The binding threshold of a well with an algebraic tail in two dimensions

(a) A particle in two dimensions has H = −∇² + V with V = gP and P = 1/(1 + r²)² − 3/(1 + r²)³ (ħ²/2m = 1). Enclose the coupling g* > 0 above which it has a negative level with angular momentum ℓ = 2.
(b) As in (a), with ℓ = 3.

Bounds are rounded outwards (lower ones down, upper ones up). Gaps and percentages come from the rounded numbers as printed.

(a) Writing ψ = r²e^(2iθ)f(r) makes f a radial function in 6 dimensions, with ∇²f = f″ + 5f′/r and weight r⁵. Put y = 1/(1 + r²) ∈ (0, 1], so that y′ = −2ry², r² = 1/y − 1 and P = y² − 3y³. For real W(r), integrating ‖f′ + Wf‖² by parts gives H = A†A + U, with A = d/dr + W and U = V + div W − W², where div W = W′ + 5W/r. As A†A ≥ 0, H ≥ inf U, and a number lies under U if the difference can be written with no negative term. If U ≥ 0 at some g, nothing binds there or at any smaller g.

At g = 28, W = r(4y + 6y²) has
  div W = 16y + 20y² + 24y³ and W² = 16y + 32y² − 12y³ − 36y⁴
  U = 16y² − 48y³ + 36y⁴ = 36y²(y − 2/3)² ≥ 0
so g* ≥ 28.

Take f = φ = y⁴. Averaging over the normalized φ², ⟨yⁿ⁺¹⟩/⟨yⁿ⟩ = (n + 5)/(n + 8), so ⟨y⟩ = 5/8, ⟨y²⟩ = 5/12 and ⟨y³⟩ = 7/24. Then
  kinetic = ⟨64y − 64y²⟩ = 40 − 80/3 = 40/3
  potential/g = ⟨y² − 3y³⟩ = 5/12 − 7/8 = −11/24
so it binds once g > (40/3)/(11/24) = 320/11, and g* ≤ 320/11 < 29.10.

So 28.00 ≤ g* ≤ 29.10, a gap of 3.8% of g* itself. Numerically (uncertified) g* ≈ 28.817. On the same scale the lower bound misses it by 2.8%, and the upper by 0.98%.

(b) Writing ψ = r³e^(3iθ)f(r) makes f a radial function in 8 dimensions, with ∇²f = f″ + 7f′/r and weight r⁷. For real W(r), integrating ‖f′ + Wf‖² by parts gives H = A†A + U, with A = d/dr + W and U = V + div W − W², where div W = W′ + 7W/r.

At g = 54, W = r(6y + 8y²) has
  div W = 36y + 44y² + 32y³ and W² = 36y + 60y² − 32y³ − 64y⁴
  U = 38y² − 98y³ + 64y⁴ = 64y²(y − 49/64)² + 31y²/64 ≥ 0
so g* ≥ 54.

Take f = φ = y⁶. Averaging over the normalized φ², ⟨yⁿ⁺¹⟩/⟨yⁿ⟩ = (n + 8)/(n + 12), so ⟨y⟩ = 2/3, ⟨y²⟩ = 6/13 and ⟨y³⟩ = 30/91. Then
  kinetic = ⟨144y − 144y²⟩ = 96 − 864/13 = 384/13
  potential/g = ⟨y² − 3y³⟩ = 6/13 − 90/91 = −48/91
so it binds once g > (384/13)/(48/91) = 56, and g* ≤ 56.

So 54.00 ≤ g* ≤ 56.00, a gap of 3.6% of g* itself. Numerically (uncertified) g* ≈ 55.681. On the same scale the lower bound misses it by 3.0%, and the upper by 0.57%.